Contact forces on a line: energy bounds for AAABC with masses 3 : 6 : 1

Particles on a continuous line, at zero total momentum, have H = Σpᵢ²/2mᵢ − Σgᵢⱼ δ(xᵢ − xⱼ), with ħ = 1, masses m_A = 3, m_B = 6 and m_C = 1, and couplings g_AA = 3, g_AB = 4, g_AC = 4 and g_BC = 3. Like particles are bosons. Bound the bottom E of the spectrum of AAABC, and test its stability.

Bounds given as decimals are rounded outwards (lower ones down, upper ones up), and decimal values of ε down. Percentages come from the printed numbers.

Pairs. If the kinetic energy is shared out as Σaᵢⱼpᵢⱼ², with pᵢⱼ conjugate to xᵢ − xⱼ, each attractive pair contributes at least −g²/4a. With μ the reduced mass, the naive a = 1/(8μ) drops the pairs' overall motion, and Hall and Post's a = (mᵢ + mⱼ)/(2μΣm) does not. Their optimized version also mixes spectators' momenta into each pᵢⱼ (particles are numbered alphabetically). Percentages are gaps to the best upper bound, relative to its size.
The attractive pairs AA, AB, AC and BC get a = (1/12, 1/16, 1/6, 7/48) and E ≥ 3 × (−27) + 3 × (−64) + 3 × (−24) − 108/7 = −2523/7 (108%), or a = (1/8, 9/64, 1/6, 49/192) and E ≥ 3 × (−18) + 3 × (−256/9) + 3 × (−24) − 432/49 ≥ −220.2 (27%). With p₁₂ = (p₁ − p₂)/2, p₁₄ = (p₁ − p₄)/2 − (7/44)(p₂ + p₃) − (5/44)p₅, p₁₅ = (p₁ − p₅)/2 + (25/108)(p₂ + p₃) + (1/4)p₄ and p₄₅ = (p₄ − p₅)/2 + (16/49)(p₁ + p₂ + p₃), the shares can be a = (0.12115, 0.13880, 0.21498, 0.15838), rounded down, and E ≥ −212.2 (23%).

Orderings. Cut space into the orderings of the particles, and split each contact's g into shares y and y′ for the two orderings that meet there. In one ordering, give the particles numbers u that step up by y from left to right. Completing the squares |∂ᵢΨ + 2mᵢuᵢΨ|², with Σmu shifted to 0, absorbs those shares and leaves the energy ε = −2[Σmu² − (Σmu)²/Σm], so E ≥ min ε. One choice is y = g/2. Another is Barta's, 2mᵢuᵢ = −∂ᵢ ln ψ for ψ = exp(−Σκᵢⱼ|xᵢ − xⱼ|) with κ = μg, and then ε is ψ's local energy. Mirror images are counted together.
Here κ = 9/2 (AA), 8 (AB), 3 (AC) and 18/7 (BC).
ordering | ε for y = g/2 | 2mu from ψ | its ε
AAABC | −279/2 | −20, −11, −2, 150/7, 81/7 | −1349/7
AAACB | −6759/32 | −20, −11, −2, 45/7, 186/7 | −167
AABAC | −4743/32 | −20, −11, 38/7, 14, 81/7 | −3967/21
AABCA | −5535/32 | −20, −11, 38/7, 39/7, 20 | −3601/21
AACAB | −9303/32 | −20, −11, 3/7, 4, 186/7 | −1039/7
AACBA | −1575/8 | −20, −11, 3/7, 74/7, 20 | −3421/21
ABAAC | −150 | −20, −74/7, 5, 14, 81/7 | −3775/21
ABACA | −471/2 | −20, −74/7, 5, 39/7, 20 | −487/3
ACAAB | −7935/32 | −20, −39/7, −5, 4, 186/7 | −1035/7
BAAAC | −5127/32 | −186/7, −4, 5, 14, 81/7 | −1157/7
Halving is limited by AACAB, where u = (0, 3/2, 7/2, 11/2, 15/2) and E ≥ −2[1789/4 − (139/2)²/16] = −9303/32 (68%). Barta's choice is limited by AAABC, and gives E ≥ −1349/7 (11%).

Best shares. Maximizing min ε, with y + y′ ≥ g at each contact, is a convex problem, whose solution is rounded here. The last column compares its multipliers with the orderings' probabilities in the best one-term trial state, each rounded so that they add up to 1.
ordering | y | ε | probability
AAABC | 1.5, 1.5, 2.043, 3.335 | −173.3 | 0.137 / 0.129
AAACB | 1.5, 1.5, 3.095, −0.335 | −173.4 | 0.049 / 0.051
AABAC | 1.5, 2.131, 1.957, 3.002 | −173.4 | 0.174 / 0.164
AABCA | 1.5, 2.209, 2.103, 0.998 | −173.4 | 0.089 / 0.090
AACAB | 1.5, 1.882, 0.905, 1.665 | −173.4 | 0.050 / 0.054
AACBA | 1.5, 2.058, 0.897, 2.335 | −173.4 | 0.072 / 0.076
ABAAC | 2.228, 1.869, 1.5, 3.137 | −173.4 | 0.168 / 0.164
ABACA | 2.292, 1.791, 1.942, 0.863 | −173.4 | 0.086 / 0.090
ACAAB | 0.732, 2.118, 1.5, 1.708 | −173.4 | 0.060 / 0.065
BAAAC | 1.772, 1.5, 1.5, 3.268 | −173.4 | 0.115 / 0.117
So E ≥ −173.4, and with six decimals in y, E ≥ −173.32 (0.16%, 0.09 s).

Upper bounds. The state exp(−Σ c × gap between neighbours) is continuous if each rate c depends only on the two groups that the gap separates, and an ordering then has weight Π1/c, as does its mirror image.
Barta's ψ has c = 20 (A|AABC), 186/7 (B|AAAC), 81/7 (C|AAAB), 31 (AA|ABC), 214/7 (AB|AAC), 179/7 (AC|AAB) and 33 (BC|AAA), and the weighted mean of its ε gives E ≤ −172.6. Rates (20, 28, 11, 31, 31, 26, 33) give −172.89, and a sum of six such terms gives −173.05 (3.6 s).

Result. The same method bounds the fragments, whose energies are the break-up thresholds. For the whole cluster, −173.32 ≤ E ≤ −173.05. The thresholds obey E(AAAB) ≥ −110.15, E(AABC) ≥ −87.15, E(AAAC) ≥ −64.79 and E(AAB) + E(AC) ≥ −56.47, and the rest are no lower than the last, so AAABC is stable by at least 62.